Rydberg blockade on a king's graph with vacancies (22 atoms), at detuning Δ = 1

22 atoms sit on a square grid of spacing 1 (dots are empty):
  1  .  2  .  .  3
  4  5  6  7  8  9
 10  . 11 12  . 13
 14 15 16  . 17  .
 18 19 20 21  . 22
A radius of 1.6 blockades 45 pairs. No such pair may be doubly excited. In units of half the Rabi frequency, H = −Σ σˣᵢ − Δk on the allowed configurations, where k counts excited atoms and Δ = 1. Bound the lowest energy E₀.

Bounds, including those on Hψ/ψ, ⟨k⟩ and the cliques' levels, are rounded outwards (lower ones down, upper ones up). Widths come from the printed bounds.

Keeping the blockade only inside the cliques {1}, {2}, {3,8,9}, {4,5,10}, {6,7,11,12}, {13}, {14,15,18,19}, {16,20,21}, {17,22} enlarges the space, which can only lower the energy. Each clique is then a superatom whose drive grows as √size, with lowest level −(1 + √(1 + 4×4))/2 > −2.562, −(1 + √(1 + 4×3))/2 > −2.303, −(1 + √(1 + 4×2))/2 = −2 and −(1 + √(1 + 4×1))/2 > −1.619, so E₀ ≥ −2×2.562 − 3×2.303 − 2 − 3×1.619 = −18.89.

Off-diagonal elements are ≤ 0, so E₀ ≥ min Hψ/ψ for any ψ > 0 (Barta). The N(k) configurations with k excitations leave at most F(k) atoms free to be excited. Take ψ = 0.83ᵏ. Then Hψ/ψ (last column) is lowest for an excited set that leaves the most free:
k | N | such a set | its free atoms | F | −k/0.83 − k − 0.83F ≥
0 | 1 | {} | {1…22} | 22 | −18.26
1 | 22 | {22} | {1…16,18,19,20,21} | 20 | −18.81
2 | 186 | {1,22} | {2,3,6…16,18,19,20,21} | 17 | −18.52
3 | 781 | {3,13,22} | {1,2,4,5,6,7,10,11,12,14,15,16,18,19,20,21} | 16 | −19.9
4 | 1760 | {1,3,13,22} | {2,6,7,10,11,12,14,15,16,18,19,20,21} | 13 | −19.61
5 | 2163 | {1,2,3,13,22} | {10,11,12,14,15,16,18,19,20,21} | 10 | −19.33
6 | 1426 | {1,3,10,13,18,22} | {2,6,7,11,12,16,20,21} | 8 | −19.87
7 | 487 | {1,2,3,10,13,18,22} | {11,12,16,20,21} | 5 | −19.59
8 | 84 | {1,2,3,10,11,13,18,22} | {20,21} | 2 | −19.3
9 | 6 | {1,2,3,10,11,13,18,20,22} | {} | 0 | −19.85
So this ψ gives E₀ ≥ −19.90. From above, ψ = 0.95ᵏ weights the rows by N×0.9025ᵏ ≈ 1, 19.9, 151, 574, 1168, 1295, 771, 237, 37.0, 2.38. The unrounded weights give ⟨k⟩ ≥ 4.6502, so E₀ ≤ −(1 + 2/0.95)⟨k⟩ ≤ −14.44.

Now let ψ be any function of k. Barta gives E₀ ≥ −19.59 if every ratio r(k) = ψ(k+1)/ψ(k) has F(k)r(k) ≤ 19.59 − k − k/r(k−1). Rounding each down:
  r(0) = 19.59/22 → 0.89
  r(1) = (19.59 − 1 − 1/0.89)/20 → 0.873
  r(2) = (19.59 − 2 − 2/0.873)/17 → 0.899
  r(3) = (19.59 − 3 − 3/0.899)/16 → 0.828
  r(4) = (19.59 − 4 − 4/0.828)/13 → 0.827
  r(5) = (19.59 − 5 − 5/0.827)/10 → 0.854
  r(6) = (19.59 − 6 − 6/0.854)/8 → 0.82
  r(7) = (19.59 − 7 − 7/0.82)/5 → 0.81
  r(8) = (19.59 − 8 − 8/0.81)/2 → 0.856
and finally 19.59 − 9 − 9/0.856 ≈ 0.076 ≥ 0. This is a tridiagonal eigenproblem with squared off-diagonals (k+1)F(k) = 22, 40, 51, 64, 65, 60, 56, 40, 18. Rayleigh's upper bound replaces F(k) by its mean (k+1)N(k+1)/N(k), giving 22, 2²×186/22 ≈ 33.8, 3²×781/186 ≈ 37.8, 4²×1760/781 ≈ 36.1, 5²×2163/1760 ≈ 30.7, 6²×1426/2163 ≈ 23.7, 7²×487/1426 ≈ 16.7, 8²×84/487 ≈ 11.0, 9²×6/84 ≈ 5.79.

Barta's and Rayleigh's bounds, each optimized separately, with parameters counted after symmetry and widths relative to the 6.8657 that driving provably gains below −9:
  ψ(k), from the two tridiagonal eigenvalues (9 parameters): [−19.5846, −14.5481], 73%
  a factor per excited atom (22 parameters, 0.1 s): [−17.4890, −15.8226], 24%
  × a function of k (30 parameters, 0.1 s): [−17.2001, −15.8277], 20%
  × a factor per free atom (48 parameters, 1 s): [−16.0895, −15.8625], 3.3%
  × pair factors at distance 2 in the blockade graph (102 parameters, 17 s): [−16.0170, −15.8633], 2.2%
  eigenvector (all 6916 configurations): [−15.8658, −15.8657]

Elsewhere ψ(k) gives [−4.90, −4.42] at Δ = −4, [−14.44, −10.73] at Δ = 0, [−25.86, −20.83] at Δ = 2 and [−180.91, −180.28] at Δ = 20. For large Δ the ends approach −9Δ − 18/Δ and −9Δ − 5.79/Δ.